Heat-bath dynamics of binary sequences without 1111

Each site of an infinite chain holds 0 or 1. There may be no string 1111. A configuration's weight has a factor 2 for each 1. At rate 1 each site is redrawn given all the others. Bound the generator's gap Δ in equilibrium.

All bounds are rounded outwards (lower ones down, upper ones up). The percentage width comes from the printed bounds, as does the percentage after “at least”, which is rounded down.

Minus the generator is H = Σhᵢ, with projectors hᵢ = 1 − (conditional average over site i). In each context, with a dot for that site, the odds of 0:1 are
1:2 in 000·000 000·001 000·010 000·011 000·100 000·101 000·110 001·000 001·001 001·010 001·011 001·100 001·101 010·000 010·001 010·010 and 28 more
Elsewhere its value is forced.
The moves connect all fillings of 2 or more sites, so only constants are invariant.

Path coupling gives Δ ≥ κ if a one-site difference between two copies always heals faster, by κ, than it spreads. It spreads to a neighbour at the difference of that neighbour's two flip rates. The worst contexts, one for each net rate:
context | healing rate | spreading rates at offsets −3,−2,−1,1,2,3 | net
000000·000000 | 1 | 0, 0, 0, 0, 0, 0 | 1
000000·011000 | 1 | 0, 0, 0, 2/3, 0, 0 | 1/3
000000·110000 | 1 | 0, 0, 2/3, 0, 0, 2/3 | −1/3
So it fails.

H² is H plus anticommutators, and only nearby ones can be negative. They obey {hᵢ,hⱼ} ≥ −c(hᵢ + hⱼ), with c the largest canonical correlation below 1 between the two sites, given the rest. The leading cases at each distance, one for each nonzero value:
context | joint weights | c²
000··110 | [[1,2], [2,0]] | 4²/(3·2·3·2) = 4/9
000·1·100 | [[1,2], [2,0]] | 4²/(3·2·3·2) = 4/9
000·11·000 | [[1,2], [2,0]] | 4²/(3·2·3·2) = 4/9
So c ≤ 2/3, 2/3 and 2/3 at distances 1, 2 and 3: H² ≥ (1 − 2Σc)H has coefficient −3 and fails.

The transfer matrix on 000, 001, 010, 011, 100, 101, 110, 111 is [[1,2,0,0,0,0,0,0], [0,0,1,2,0,0,0,0], [0,0,0,0,1,2,0,0], [0,0,0,0,0,0,1,2], [1,2,0,0,0,0,0,0], [0,0,1,2,0,0,0,0], [0,0,0,0,1,2,0,0], [0,0,0,0,0,0,1,0]]. From x⁴(x⁴ − x³ − 2x² − 4x − 8) = 0 its top eigenvalue is 2.698, with left vector (1, 2, 2, 4, 1.698, 3.396, 2.582, 2.965) and right (1, 0.8490, 1, 0.6454, 1, 0.8490, 1, 0.3706). Unrounded, these give P(0000) = 0.0238, P(0001) = 0.0405, P(0010) = 0.0477, P(0011) = 0.0616, P(0100) = 0.0477, P(0101) = 0.0810, P(0110) = 0.0954, P(0111) = 0.0707, P(1000) = 0.0405, P(1001) = 0.0688, P(1010) = 0.0810, P(1011) = 0.1045, P(1100) = 0.0616, P(1101) = 0.1045, P(1110) = 0.0707.

Upper bounds. A test function Σₓe^(ikx)uₓ gives Δ ≤ f/S, its Dirichlet form over its variance, per site. Below, [w] is 1 where the string w occurs and 0 elsewhere. For u = [11] at k = π/2, f sums probability × rate × |change|² over one direction of each move that contributes: 0(1→0)1 0.1661 × 1/3 × 1; 1(1→0)0 0.1661 × 1/3 × 1; 1(1→0)1 0.07071 × 1/3 × 2. S is the Fourier sum of the covariances at all distances, and both come from unrounded values. The best few distinct bounds from each length of string, with k the best multiple of π/2 or π/3 for each u:
u | mean | covariance at distance 0, 1, … | k | S | f | Δ ≤
[0] | 0.468 | 0.249, −0.0458, −0.0264 | π | 0.347 | 0.177 | 0.511
[01] | 0.295 | 0.208, −0.0869, −0.00591 | π | 0.409 | 0.288 | 0.705
[11] | 0.237 | 0.181, 0.0146, −0.0561 | π/2 | 0.3366 | 0.1579 | 0.470
[011] | 0.166 | 0.139, −0.0276, −0.0276 | π/2 | 0.2185 | 0.1343 | 0.615
[101] | 0.186 | 0.151, −0.0344, 0.0166 | π | 0.2839 | 0.1812 | 0.639
[0111] | 0.0707 | 0.0657, −0.00500, −0.00500, −0.00500 | π | 0.0893 | 0.0707 | 0.792
Optimizing u on 4, 5, 6, 7, 9 sites (7, 14, 27, 52, 193 parameters, 0.2 s) gives Δ ≤ 0.399, 0.373, 0.372, 0.372, 0.372 at k = 13π/24.

Lower bounds. Let εₘ be the least nonzero level of m consecutive terms with the worst fixed boundary. Terms more than 3 apart commute, so their products are ≥ 0, and ‖h‖ ≤ 1. Squaring the block and adding its translates, as Knabe did, then gives Δ ≥ (mεₘ − 3²)/(m − 3), which no length below makes positive. A semidefinite program also finds a γ for which H² − γH splits into positive m-term pieces and positive distant products, so Δ ≥ γ.
m | largest matrix | εₘ ≥ | that boundary | unknowns in the program | γ | seconds
4 | 15 | 0.2901 | 001…110 | 1137 | 0.138 | 1
5 | 29 | 0.3082 | 000…110 | 4576 | 0.350 | 18
6 | 56 | 0.2888 | 011…110 | – | not run | 0.03
7 | 108 | 0.2872 | 011…110 | – | not run | 0.2
8 | 208 | 0.3060 | 001…110 | – | not run | 0.8

So 0.350 ≤ Δ ≤ 0.372, a width of 5.9% of the upper bound. The level ε₈ ≤ 0.3061, with 18, 24, 5, 3, 3, 5, 24, 18% of its energy on successive terms (averaged over its degenerate states), lies at least 12% below Δ: the ends put it inside the bulk gap.